Which of P, Q, G, T1 and T2 are needed: 8 electrons in 6 orbitals of the anion C=CC[O-] with its C2–C3 bond stretched to 2.55 Å

The anion C₃H₅O⁻ (SMILES C=CC[O-], with its heavy atoms numbered from the left), with its C2–C3 bond stretched from 1.52 to 2.55 Å. Bond lengths in Å: C3–O 1.32; C3–H8 1.15. We keep 8 electrons in 6 localized RHF/6-31G orbitals, and freeze the other 24. Filled in the mean field: 1 = sp(O), 2 = σ(C3–H8), 3 = π(C3–O), 4 = σ(C2–C3). Empty: 5 = σ*(C2–C3–O), 6 = σ*(C3–H8).

H = Σ h_pq E_pq + ½ Σ (pq|rs)(E_pq E_rs − δ_qr E_ps), where E_pq = a_p†a_q + b_p†b_q, and a and b annihilate up and down electrons. Our bounds are for this finite model, defined by these rounded integrals, with h_pq = h_qp, (pq|rs) = (qp|rs) = (rs|pq) and all others zero. Repulsion integrals under 10 were replaced by their mean field. All energies are in millihartree.
h11 = −3572, h22 = −2823, h33 = −3108, h44 = −2088, h55 = −2479, h66 = −2069, h12 = 11, h13 = −24, h14 = 7, h15 = 8, h16 = 3, h23 = 7, h24 = −30, h25 = 21, h26 = −272, h34 = 76, h35 = 234, h45 = 293, h46 = −24, h56 = 29
(11|11) = 857, (11|22) = 254, (11|33) = 625, (11|44) = 198, (11|55) = 382, (11|66) = 273, (22|22) = 671, (22|33) = 315, (22|44) = 258, (22|55) = 413, (22|66) = 618, (33|33) = 608, (33|44) = 237, (33|55) = 431, (33|66) = 329, (44|44) = 535, (44|55) = 350, (44|66) = 256, (55|55) = 491, (55|66) = 418, (66|66) = 613
(13|13) = 90, (15|15) = 32, (25|25) = 29, (26|26) = 159, (34|34) = 14, (35|35) = 114, (45|45) = 85, (56|56) = 23
(11|15) = 16, (11|16) = 21, (11|25) = 10, (11|26) = 39, (11|34) = 34, (11|35) = −183, (11|45) = −62, (11|56) = 16, (22|15) = −12, (22|16) = −12, (22|24) = −10, (22|34) = −35, (22|35) = 67, (22|45) = −79, (22|46) = 27, (33|26) = 59, (33|34) = 13, (33|35) = −123, (33|45) = −73, (33|56) = 15, (44|23) = −10, (44|24) = 13, (44|25) = −21, (44|26) = 37, (44|35) = 52, (44|45) = 92, (44|46) = −15, (44|56) = −19, (55|26) = 101, (55|34) = −23, (55|35) = 31, (55|45) = −60, (66|15) = −10, (66|34) = −33, (66|35) = 61, (66|45) = −80, (66|46) = 24
(13|14) = 13, (13|15) = −51, (23|25) = 14, (23|56) = 11, (24|25) = −12, (24|26) = 14, (25|56) = 23, (26|34) = −13, (26|35) = 27, (26|45) = −29, (34|35) = −30, (34|45) = 21, (36|56) = 10, (45|46) = −11

We want the energy E of the lowest singlet to within 0.15. In which order should the standard conditions be added, and which make others redundant? The variational 2-RDM (two-electron reduced density matrix) lower bound, or bootstrap, is a semidefinite program. Its unknowns are the one- and two-body moments (expectation values), and it minimizes ⟨H⟩ under conditions that the true state meets. The moments that it finds, the minimizer, need not be those of any state. They can be taken real, and averaged over spin rotations. They obey the sum rules ⟨N⟩ = 8, ⟨E_pq N⟩ = 8⟨E_pq⟩ and ⟨S²⟩ = 0, with ⟨b_p†a_q S₊⟩ = 0 since S₊ = Σ a_p†b_p annihilates a singlet. The usual conditions are ⟨O†O⟩ ≥ 0 for every O that removes two electrons (the P condition), adds two (Q) or moves one (G), and each splits into a singlet and a triplet block by the spin of O. We start with Q alone. We leave aside doublet T2, which is by far the largest block. At each step we try several further conditions, and keep the cheapest that meets the target, or else the cheapest that gains at least two thirds as much as the best.

For orbital 1, say, α1 = a1†a1, β1 = b1†b1, α1′ = 1 − α1, n1 = E11, m1 = 2 − n1, S1 is its spin, and z1, s1 and d1 project on zero, single and double occupation. A configuration lists the number of electrons in each orbital. The upper bound comes from a trial state, here the lowest singlet eigenvector, at −13214.031. Its main configurations, with their weights rounded down, are 222200 95.8%, 220220 1.5%, 202202 0.91%, 222020 0.77%, 221210 0.31%, 212111 0.11%. Numbers are computed in floating point unless they are called proved. Proved bounds are rounded outwards. Unproved energies and gains can be off by 1 in their last digit, as we round them so that they add up. Working uses the printed numbers, an expectation value given without working uses the unrounded moments, and a 0 may be a small number rounded.

Step 1. Q alone gives −13461.290, which leaves a gap of 247.259. We show a few of the moments, rounded, in units of 10⁻³. We mostly pick ones that differ a lot from the trial state's, or that a test below depends on.
moment | meaning | trial state | minimizer
d5 | σ*(C2–C3–O) doubly occupied | 25 | −967
d6 | σ*(C3–H8) doubly occupied | 9 | −939
n5n6 | electrons in σ*(C2–C3–O) times electrons in σ*(C3–H8) | 4 | 1959
S2·S5 | spin correlation of σ(C3–H8) and σ*(C2–C3–O) | 0 | −31
S5·S6 | spin correlation of σ*(C2–C3–O) and σ*(C3–H8) | −1 | −1443
E62 | an electron from σ(C3–H8) to σ*(C3–H8) | −9 | 270
E62E54 | electrons from σ(C3–H8) to σ*(C3–H8) and from σ(C2–C3) to σ*(C2–C3–O) | 68 | 407
Against the trial state, the minimizer changes the terms of H that move no electrons by −210.91. Among the others, it saves most on moving an electron from σ(C3–H8) to σ*(C3–H8) (−70.35).
With K = n5 + n6 electrons excited, ⟨K(K − 1)⟩/⟨K⟩ would be 1 for double excitations alone. It is 0.98 in the trial state and 1.15 in the minimizer, whose excitations come in larger bunches.

To find the numbered tests, we scan thousands of simple inequalities at the minimizer, and pick a few that it breaks, favouring short ones with a large estimated gain.

(1) This tests a diagonal element of P on σ*(C3–H8), with u = a6b6.
⟨u†u⟩ = ⟨α6β6⟩ = ⟨d6⟩ = −939, which is impossible. The trial state gives 9.5.

(2) Let T = S2 + S5 + S6, the spin of σ(C3–H8), σ*(C2–C3–O) and σ*(C3–H8), and X = s2 + s5 + s6 − 2. If all are singly occupied, X = 1 and a spin is left over, so T² ≥ ¾. Otherwise X ≤ 0. So T² ≥ ¾X.
⟨T² − ¾X⟩ = ⟨3/2 + 2 S2·S5 + 2 S2·S6 + 2 S5·S6⟩ = 1500 + 2(−31) + 2(0) + 2(−1443) = −1448, which is impossible. The trial state gives 1495.

Erdahl's T1 condition is ⟨O†O + OO†⟩ ≥ 0 for any sum O of products of three annihilators. The three-body terms cancel. T2 is like T1, but for products of a creator followed by two annihilators. Doublet or quartet limits O to that spin.
A condition's cost is its number of Lagrange multipliers: one for an equation or inequality, and r(r + 1)/2 for each spin block with r rows, which makes 2034 for P, Q and G. Its least eigenvalue is that of its matrix at the current minimizer, in the moments' units, with a row for each distinct product of operators. Its gain is the rise in the bound when we add it and solve again.
condition | cost | least eigenvalue | gain
singlet P | 231 | −979 | 205.980
triplet P | 120 | 0 | 0.000
singlet G | 666 | −1979 | 242.235
triplet G | 666 | −990 | 209.102
doublet T1 | 2485 | −990 | 241.381
quartet T1 | 210 | 0 | 0.000
quartet T2 | 4095 | −990 | 242.960
We keep singlet P, and the gap falls to 41.279.

Step 2.
moment | meaning | trial state | minimizer
z2 | σ(C3–H8) empty | 10 | 34
m2n5 | holes in σ(C3–H8) times electrons in σ*(C2–C3–O) | 5 | 106
n5n6 | electrons in σ*(C2–C3–O) times electrons in σ*(C3–H8) | 4 | 93
E62² | a pair from σ(C3–H8) to σ*(C3–H8) | −193 | −362
E62E53 | electrons from σ(C3–H8) to σ*(C3–H8) and from π(C3–O) to σ*(C2–C3–O) | −65 | −424
⟨K(K − 1)⟩/⟨K⟩ is 2.51, against 0.98 in the trial state.

(3) The spin of σ(C3–H8) can't pair fully with σ*(C2–C3–O) and σ*(C3–H8) at once. They have spin j ≤ 1, and its product with a spin ½ is at least −(j + 1)/2. So S2·(S5 + S6) ≥ −s2.
⟨s2 + S2·S5 + S2·S6⟩ = −15 + 0 + 0 = −15, which is impossible. The trial state gives 0.9.

(4) This tests the amplitude for moving two electrons from σ(C3–H8) and π(C3–O) to σ*(C2–C3–O) and σ*(C3–H8) with the T2 operators u = b2†a2a3, v = b2†a2a4 and w = b2†a5a6, writing (u,v) for ⟨u†v + vu†⟩.
(u,u) = ⟨α2β2′α3 + α2′β2α3′⟩ = ⟨½ m2 − z2 + ⅔ S2·S3⟩ = ½(53) − 34 + ⅔(7) ≈ −2.8, which is already impossible
(v,v) = ⟨α2β2′α4 + α2′β2α4′⟩ = ⟨½ m2 − z2 + ⅔ S2·S4⟩ = ½(53) − 34 + ⅔(4) ≈ −4.8, which is already impossible
(w,w) = ⟨β2′α5α6 + β2α5′α6′⟩ = ⟨1 − ½ m2 − ½ n5 − ½ n6 + ¼ m2n5 + ¼ m2n6 + ¼ n5n6 + ⅓ S2·S5 + ⅓ S2·S6 + ⅓ S5·S6⟩ = 1000 − ½(53) − ½(82) − ½(54) + ¼(106) + ¼(106) + ¼(93) + ⅓(0) + ⅓(0) + ⅓(10) ≈ 985
(u,v) = ⟨−a4†a3α2′ + a4†a3β2′⟩ = ⟨⅙ E43m2 − ⅓ E42E23⟩ = ⅙(43) − ⅓(31) ≈ −3.2
(u,w) = ⟨a5†a6†a3a2⟩ = ⟨⅙ E52E63 − ⅙ E62E53⟩ = ⅙(285) − ⅙(−424) ≈ 118
(v,w) = ⟨a5†a6†a4a2⟩ = ⟨⅙ E52E64 − ⅙ E62E54⟩ = ⅙(−234) − ⅙(386) ≈ −103
For O = 7u − 7v − w, (O,O) = 49(−2.8) + 49(−4.8) + 985 − 98(−3.2) − 14(118) + 14(−103) ≈ −2168, which is impossible. The trial state gives 637.

condition | cost | least eigenvalue | gain
triplet P | 120 | 0 | 0.000
singlet G | 666 | −164 | 38.244
triplet G | 666 | −18 | 3.158
doublet T1 | 2485 | −69 | 35.439
quartet T1 | 210 | 0 | 0.000
quartet T2 | 4095 | −71 | 37.243
The last addition has cut the gain of triplet G from 209.102 to 3.158. We keep singlet G, and the gap falls to 3.035.

Step 3. The unit is now 10⁻⁴.
moment | meaning | trial state | minimizer
z2 | σ(C3–H8) empty | 98 | 135
m2n5 | holes in σ(C3–H8) times electrons in σ*(C2–C3–O) | 54 | 273
m3n6 | holes in π(C3–O) times electrons in σ*(C3–H8) | 22 | 234
S2·S6 | spin correlation of σ(C3–H8) and σ*(C3–H8) | −19 | −40
E62² | a pair from σ(C3–H8) to σ*(C3–H8) | −1932 | −2173
⟨K(K − 1)⟩/⟨K⟩ is 1.48, against 0.98 in the trial state.

(5) The spin of σ(C3–H8) can't pair fully with sp(O) and σ*(C3–H8) at once. They have spin j ≤ 1. So S2·(S1 + S6) ≥ −s2.
⟨s2 + S1·S2 + S2·S6⟩ = −34 + 0 + (−40) = −74, which is impossible. The trial state gives 7.8.

(6) This tests the spins and occupations of σ(C3–H8), σ*(C2–C3–O) and σ*(C3–H8) with the T1 operators u = a2b5a6 and v = b2a5a6.
(u,u) = ⟨α2β5α6 + α2′β5′α6′⟩ = ⟨½ m2 − ¼ m2n5 − ¼ m2n6 + ¼ n5n6 − ⅓ S2·S5 + ⅓ S2·S6 − ⅓ S5·S6⟩ = ½(236) − ¼(273) − ¼(415) + ¼(202) − ⅓(38) + ⅓(−40) − ⅓(13) ≈ −34, which is already impossible
(v,v) = ⟨β2α5α6 + β2′α5′α6′⟩ = ⟨½ m2 − ¼ m2n5 − ¼ m2n6 + ¼ n5n6 − ⅓ S2·S5 − ⅓ S2·S6 + ⅓ S5·S6⟩ = ½(236) − ¼(273) − ¼(415) + ¼(202) − ⅓(38) − ⅓(−40) + ⅓(13) = 1.5
(u,v) = ⟨−a2†b5†b2a5⟩ = ⟨⅔ S2·S5⟩ = ⅔(38) ≈ 25.3
For O = 3u − v, (O,O) = 9(−34) + 1.5 − 6(25.3) ≈ −456, which is impossible. The trial state gives 30.

condition | cost | least eigenvalue | gain
triplet P | 120 | 0.82 | 0.000
triplet G | 666 | −81 | 1.631
doublet T1 | 2485 | −76 | 2.687
quartet T1 | 210 | 0 | 0.000
quartet T2 | 4095 | −94 | 2.884
We keep doublet T1, and the gap falls to 0.348.

Step 4. The unit is now 10⁻⁵.
moment | meaning | trial state | minimizer
z1 | sp(O) empty | 14 | 19
z2 | σ(C3–H8) empty | 984 | 1000
m2n5 | holes in σ(C3–H8) times electrons in σ*(C2–C3–O) | 536 | 693
n5n6 | electrons in σ*(C2–C3–O) times electrons in σ*(C3–H8) | 428 | 602
E54² | a pair from σ(C2–C3) to σ*(C2–C3–O) | −17368 | −17650
Against the trial state, the minimizer changes the terms of H that move no electrons by +0.97. Among the others, it saves most on moving a pair from σ(C2–C3) to σ*(C2–C3–O) (−0.24), then a pair from σ(C3–H8) to σ*(C3–H8) (−0.20), then an electron from σ(C3–H8) to σ*(C3–H8) (−0.20).

(7) This tests the amplitude for moving an electron from sp(O) to σ*(C2–C3–O) with the G operators u = b1†a1, v = b1†a3 and w = b1†a5.
⟨u†u⟩ = ⟨α1β1′⟩ = ⟨½ m1 − z1⟩ = ½(40) − 19 = 1
⟨v†v⟩ = ⟨β1′α3⟩ = ⟨½ m1 − ¼ m1m3 + ⅓ S1·S3⟩ = ½(40) − ¼(3) + ⅓(−2) ≈ 18.6
⟨w†w⟩ = ⟨β1′α5⟩ = ⟨¼ m1n5 + ⅓ S1·S5⟩ = ¼(76) + ⅓(−2) ≈ 18.3
⟨u†v⟩ = ⟨a3†a1β1′⟩ = ⟨½ E31m1⟩ = ½(7) = 3.5
⟨u†w⟩ = ⟨a5†a1β1′⟩ = ⟨½ E51m1⟩ = ½(8) = 4
⟨v†w⟩ = ⟨a5†a3β1′⟩ = ⟨⅓ E53m1 − ⅙ E51E13⟩ = ⅓(−4) − ⅙(3) ≈ −1.8
For O = 5u − v − w, ⟨O†O⟩ = 25(1) + 18.6 + 18.3 − 10(3.5) − 10(4) + 2(−1.8) = −16.7, which is impossible. The trial state gives 3.5.

(8) This tests the amplitude for moving an electron from σ(C3–H8) to σ*(C3–H8) with the T2 operators u = b2†a2a6, v = b5†a2a5 and w = b5†a5a6.
(u,u) = ⟨α2β2′α6 + α2′β2α6′⟩ = ⟨½ m2 − z2 + ⅔ S2·S6⟩ = ½(2268) − 1000 + ⅔(−198) = 2
(v,v) = ⟨α2α5β5′ + α2′α5′β5⟩ = ⟨½ n5 − d5 + ⅔ S2·S5⟩ = ½(5799) − 2557 + ⅔(25) ≈ 359
(w,w) = ⟨α5β5′α6 + α5′β5α6′⟩ = ⟨½ n5 − d5 + ⅔ S5·S6⟩ = ½(5799) − 2557 + ⅔(−69) = 296.5
(u,v) = ⟨−a6†b5†b2a5⟩ = ⟨−⅙ E62n5 − ⅓ E52E65⟩ = −⅙(−981) − ⅓(279) = 70.5
(u,w) = ⟨−a2†b5†b2a5⟩ = ⟨⅔ S2·S5⟩ = ⅔(25) ≈ 16.7
(v,w) = ⟨−a6†a2α5 + a6†a2β5⟩ = ⟨⅙ E62n5 + ⅓ E52E65⟩ = ⅙(−981) + ⅓(279) = −70.5
For O = 12u − 2v − w, (O,O) = 144(2) + 4(359) + 296.5 − 48(70.5) − 24(16.7) + 4(−70.5) ≈ −2046, which is impossible. The trial state gives 1676.

condition | cost | least eigenvalue | gain
triplet P | 120 | 14 | 0.000
triplet G | 666 | −30 | 0.042
quartet T1 | 210 | 0.10 | 0.000
quartet T2 | 4095 | −86 | 0.204
We keep quartet T2, and the gap falls to 0.144.

That meets the target. Have later blocks made earlier ones redundant? We try without each, as long as one of P, Q and G stays whole to keep the moments bounded.
without | cost saved | gap
singlet P | 231 | 0.146
singlet G | 666 | 3.943
doublet T1 | 2485 | 0.151
quartet T2 | 4095 | 0.348
We drop singlet P, the most costly that the target can spare.

without | cost saved | gap
singlet G | 666 | 4.065
doublet T1 | 2485 | 0.155
quartet T2 | 4095 | 0.353
The target needs each of these.

T2′ extends T2 by letting each of its two squares add its own single annihilators, on any of the same orbitals, to O.
We are left with singlet Q, triplet Q, singlet G, doublet T1 and quartet T2, which cost 7597 and leave 0.146. For comparison, P, Q and G leave 1.404, and all nine blocks leave 0.142. Adding all of T2′ to those, at a cost of 30201, would leave 0.017.

For the conditions that we kept, the Lagrange multipliers write H as a constant plus terms with nonnegative expectation values (a sum-of-squares certificate, too long to print). Rounding them and the trial state, checking in exact arithmetic and rounding the result outwards proves −13214.178 ≤ E ≤ −13214.031.
Evaluating the certificate in the trial state shows where the remaining gap is, rounded so as to add up: 0.014 in singlet Q, 0.001 in triplet Q, 0.089 in singlet G, 0.010 in doublet T1 and 0.032 in quartet T2.